Particular solutions in a notched heptagon

The vertices are A(1, 0), B(4, 1), C(6, 3), D(4, 5), E(4, 3), F(0, 3) and G(0, 1), anticlockwise. Enclose the lowest eigenvalues of the continuum −∇² with hard walls.

Bounds are rounded outwards (lower ones down, upper ones up), and the relative error ε is rounded up.

In polar coordinates about a corner, with θ = 0 on the next side and continuous across the polygon, write [ν] = J_ν(1.42r) sin νθ. If ν is a multiple of 180°/angle, this vanishes on both adjacent sides. The sum u of the terms below solves −∇²u = 1.42²u exactly, and is fitted to be small on the walls. Every fit starts from an accurate finite-element estimate of the level.

corner | angle | terms | r, θ at (2, 1.5) | value there
A | 116.57° | 1.33[1.544] + 1.57[3.088] | 1.803, 37.9° | 0.8849
B | 153.43° | 0.61[1.173] − 0.91[2.346] − 0.96[3.519] | 2.062, 121.0° | 0.3719
C | 90° | 1.44[2] + 3.18[4] | 4.272, 65.6° | −1.3768
D | 45° | 3.34[4] | 4.031, −29.7° | −1.1245
E | 270° | 0.31[2/3] + 0.65[4/3] + 2.68[2] + 0.15[8/3] + 0.02[10/3] + 0.61[4] | 2.500, 36.9° | 1.4308
F | 90° | −0.14[2] | 2.500, 53.1° | −0.0608
G | 135° | 1.5[4/3] + 1.39[8/3] | 2.062, 59.0° | 0.8796

side | u at its midpoint, corner by corner | proved bound on its size along the side
AB | −0.7924 − 0.7151 + 0.6242 − 0.0055 + 0.8850 = −0.0038 | 0.014
BC | −0.064 + 1.114 − 0.777 + 0.015 − 0.301 = −0.013 | 0.022
CD | −0.389 − 0.706 + 0.714 − 0.015 + 0.415 = 0.019 | 0.028
DE | −0.4485 − 0.5107 + 0.8954 − 0.0140 + 0.0697 = −0.0081 | 0.018
EF | 0.2130 + 0.4512 − 0.2424 − 0.4055 = 0.0163 | 0.017
FG | −0.1362 − 0.4663 + 0.5258 + 0.2365 − 0.1507 = 0.0091 | 0.011
GA | −0.2022 + 0.7346 + 0.2033 − 0.7088 − 0.0238 = 0.0031 | 0.0099

On the disc of radius 1.1 about (2, 1.5), the angular mean of u is 1.005 J₀(1.42r), whose square integrates to 1.005²π×1.1²(J₀² + J₁²), with J₀ = 0.477 and J₁ = 0.566 at the rim. So ‖u‖ ≥ 1.45. Then ε = (wall maximum)√area/‖u‖ ≤ 0.028√14/1.45 ≤ 0.073, and Moler–Payne puts a level between 1.42²/(1 ± ε), in [1.87, 2.18]. It is λ₁, since finite elements prove λ₂ ≥ 3.43. Longer sums, with the wavenumber refitted, give:

terms | relative error ε | lower | upper | time
24 | 0.0060 | 2.014 | 2.040 | 0.4 s
32 | 0.00068 | 2.0254 | 2.0283 | 0.6 s
40 | 0.00017 | 2.02649 | 2.02718 | 0.7 s
48 | 1.5×10⁻⁵ | 2.026804 | 2.026866 | 0.6 s

With one corner left out and all 40 terms placed at the others, ε is 0.30 without E (ν = 2/3), 0.029 without B (ν = 1.173), 0.020 without G (ν = 4/3), 0.014 without A (ν = 1.544), 0.00019 without D (ν = 4), 8.1×10⁻⁵ without F (ν = 2) and 5.5×10⁻⁵ without C (ν = 2).

Higher levels are enclosed in the same way, and numbered by finite-element bounds on their neighbours.

level | the one before ≤ | the next ≥ | ε, 48 terms | enclosure
2 | 2.03 | 4.94 | 6.2×10⁻⁵ | 3.47140 to 3.47184
3 | 3.48 | 6.18 | 9.9×10⁻⁵ | 5.03259 to 5.03360
4 | 5.04 | 6.42 | 0.00012 | 6.2800 to 6.2816